Bose–Bose mixture on the hyperkagome lattice at filling 1/2 + 1/4

Each site of the infinite hyperkagome lattice (corner-sharing triangles in three dimensions) holds any number of bosons a and b, with n = n_a + n_b. A site has 4 neighbours.
H = −Σ_⟨ij⟩ K_ij + Σ u_i, with K_ij = a_i†a_j + ¼b_i†b_j + h.c. and u = (5/2)n_a(n_a − 1) + (5/2)n_b(n_b − 1) − (5/2)n_a n_b.
Bound e, the lowest energy per site at mean density ⟨n_a⟩ = 1/2 and ⟨n_b⟩ = 1/4.

Bounds and percentage ranges are rounded outwards (lower ends down, upper ends up). Gaps and other percentages come from the printed numbers.

Anderson's bound writes H as a sum of overlapping cluster Hamiltonians h, each at least its lowest level. A chemical potential handles the density: replacing u by v = u + 3.15n_a + 2.4n_b shifts e by 2.175. Each h conserves N = Σ n, so small N can be diagonalized (levels at or near the minimum are rounded down, to certified floors). For the tail of large N, h is bounded by a sum of one-site floors, since K_ij ≤ κ_i + κ_j with κ = n_a + ¼n_b, and minimizing over the composition gives u ≥ (5/8)n² − (5/2)n. Of the coefficients of n_a and n_b, the lower is used for n.
A bond has h = −K₁₂ + ¼(v₁ + v₂). On |a, b⟩, |ab, 0⟩ (symmetrized) it is [1.3875, −5/4; −5/4, 0.7625]. For N = 0…5 the lowest levels, with their (N_a, N_b), are 0, −0.2126 (1, 0), −0.2135 (1, 1), −0.2132 (2, 1), −0.137 (2, 2), 0.153 (3, 2), and none is below 0.648 from there to N = 10. For whole n the floor is 0.15625n² − 0.8375n ≥ n − 5.4 on each end, so h ≥ N − 10.8, which is at least 0.2 from N = 11 on. So e ≥ −2.175 + 2 × (−0.2135) ≥ −2.602.

Trial states bound e from above. The best Gutzwiller product of one-site states that was found has probabilities P(0), P(1), … ≈ 0.467, 0.349, 0.154, 0.028, 0.002, <0.001, … with |⟨a⟩| = 0.68 and |⟨b⟩| = 0.45. From its unrounded amplitudes, on-site energy −0.149 and hopping −2.03 give e ≤ −2.179. Products of clusters of 2 sites, holding 1/4 of the bonds, give −2.187.

In the table, a cluster's bonds first have equal weights within a class, each with its share of its ends. Then each u, n_a, n_b and bond gets its own weight. The chemical potential is optimized for every entry. Sectors up to the listed N are certified one by one, on symmetric states, which hold the lowest level by Perron–Frobenius. Gaps from the reweighted bounds to −2.187 are relative to T = 2.03, the size of the hopping energy in the cluster product.
clusters | sites | N ≤ | states in the largest sector | e ≥ (equal) | e ≥ (reweighted) | gap | seconds
bonds | 2 | 18 | 50 | −2.601 | −2.601 | 20% | 0.4
pairs of adjacent bonds | 3 | 17 | 1250 | −2.455 | −2.452 | 13% | 4
triangles | 3 | 17 | 425 | −2.445 | −2.445 | 13% | 1

At the optimum the 3-site cluster has N = 1, 2 and 3 with weights 0.25, 0.25 and 0.50, and P(n) ≈ 0.451, 0.369, 0.160, 0.020, <0.001, …, against 0.467, 0.349, 0.154, 0.028, 0.002, <0.001, … in the cluster product. Thus −2.445 ≤ e ≤ −2.187, and the Gutzwiller bound is too high by 0.39% to 14% of T.

With the hopping scaled by s, using reweighted triangles:
s | e ≥ | Gutzwiller e ≤
1/4 | −0.948 | −0.842
1/2 | −1.407 | −1.221
3/4 | −1.915 | −1.682
5/4 | −2.986 | −2.694
3/2 | −3.534 | −3.221
2 | −4.639 | −4.294
As e is concave in s, the true hopping energy at s = 1 is at least (−4.639 + 2.187)/1 = −2.452 and at most (−2.187 + 0.948)/0.75 = −1.652.